Random isotopes in a harmonic square bilayer: the zero-point energy

Atoms of mass 1 on the infinite square bilayer (one layer directly above the other) have one displacement x each. A site has 4 in-plane bonds and 1 interlayer bond. A bond costs ½K(x_i − x_j)², with K = 1 (in-plane) and 1 (interlayer), and each site has a tether 2x². Independently, with probability 1/2, each atom has its mass multiplied by 3.
Bound the quantum ground-state energy per atom, e, with ħ = 1.

Bounds and ranges, including those in percent, are rounded outwards (lower ends down, upper ends up). Gaps and other percentages come from the printed bounds.

Let ξ = 1 or 1/3 be the factor on an atom's inverse mass, so that ξ_k = ⟨ξᵏ⟩ = 2/3, 5/9, 14/27, 41/81, 122/243. With D the force-constant matrix in mass-weighted coordinates, e = ½ tr √D per atom. This is 1.487812 to 1.487813 if every ξ = 1, and 0.858989 to 0.858990 if every ξ = 1/3. It is jointly concave in the ξ's and, as a trace norm, jointly convex in their square roots. By Jensen's inequality, the uniform crystal with ξ = 2/3 gives e ≤ 1.2148, and that with ξ = 0.622 ≤ ⟨√ξ⟩² gives e ≥ 1.1733. The latter is also the energy of two pure domains, up to rounding.

At most μ₀ = 1 mode per atom can have ω > 0. The moments μ_k = tr Dᵏ per atom are sums over closed walks on the atoms. Staying has the weight 9/m, and stepping along a bond −K/m. Using one atom j times brings a factor ξ_j:
μ₁ = 9ξ₁ = 6
μ₂ = 81ξ₂ + 5ξ₁² = 425/9
μ₃ = 729ξ₃ + 135ξ₁ξ₂ = 428
μ₄ = 6561ξ₄ + 1620ξ₁ξ₃ + 815ξ₂² + 40ξ₁²ξ₂ + 16ξ₁⁴ = 335792/81
μ₅ = 59049ξ₅ + 18225ξ₁ξ₄ + 18450ξ₂ξ₃ + 900ξ₁²ξ₃ + 900ξ₁ξ₂² + 720ξ₁³ξ₂ = 1123792/27

Now 2e sums ω over the modes, and μ_k sums ω²ᵏ. By Hölder's inequality, e ≤ ½√(μ₀μ₁) ≤ 1.2248 and e ≥ ½√(μ₁³/μ₂) ≥ 1.0693. Polynomials that are nonnegative for ω ≥ 0 and have no odd power beyond ω, summed over the modes, do better:
(ω − 2)²(ω − 3)²(ω² + 10ω + 31) = ω⁶ − 32ω⁴ + 583ω² − 1500ω + 1116 ≥ 0, so 3000e ≤ 1116μ₀ + 583μ₁ − 32μ₂ + μ₃, or e ≤ 1.1770.
ω(ω − 2)²(ω − 3)²(31ω³ + 310ω² + 1111ω + 1500) = 31ω⁸ − 842ω⁶ + 8623ω⁴ − 50004ω² + 54000ω ≥ 0, so 108000e ≥ 50004μ₁ − 8623μ₂ + 842μ₃ − 31μ₄, or e ≥ 1.1545.

Such polynomials with n double roots need the moments up to μ_2n, and the best roots are Gauss nodes. The moments are exact, from an expansion in the fluctuations of ξ with the listed number of terms.
n | μ_2n/μ_(2n−1) | terms | e ≥ | e ≤ | gap/upper bound | seconds from n − 1 to n
2 | 9.69 | 555 | 1.1596 | 1.1758 | 1.4% | 0.004
3 | 10.3 | 3841 | 1.17203 | 1.17400 | 0.17% | 0.01
4 | 10.7 | 24538 | 1.17329 | 1.17380 | 0.043% | 0.06
5 | 10.9 | 149894 | 1.173677 | 1.173762 | 0.0072% | 0.4
6 | 11.2 | 898994 | 1.173741 | 1.173758 | 0.0014% | 3
In all, 1.173741 ≤ e ≤ 1.173758.

The random mixture lies 0.028% to 0.031% above two pure domains, so zero-point motion strictly favours demixing. At other probabilities, with n = 5:
probability | μ₁ | μ₂ | e ≥ | e ≤ | excess over domains
0.1 | 8.4 | 3517/45 | 1.425034 | 1.425062 | 0.007% to 0.010%
0.25 | 7.5 | 2393/36 | 1.330815 | 1.330880 | 0.015% to 0.021%
0.75 | 4.5 | 28.25 | 1.016381 | 1.016467 | 0.018% to 0.027%
0.9 | 3.6 | 17 | 0.921925 | 0.922003 | 0.005% to 0.015%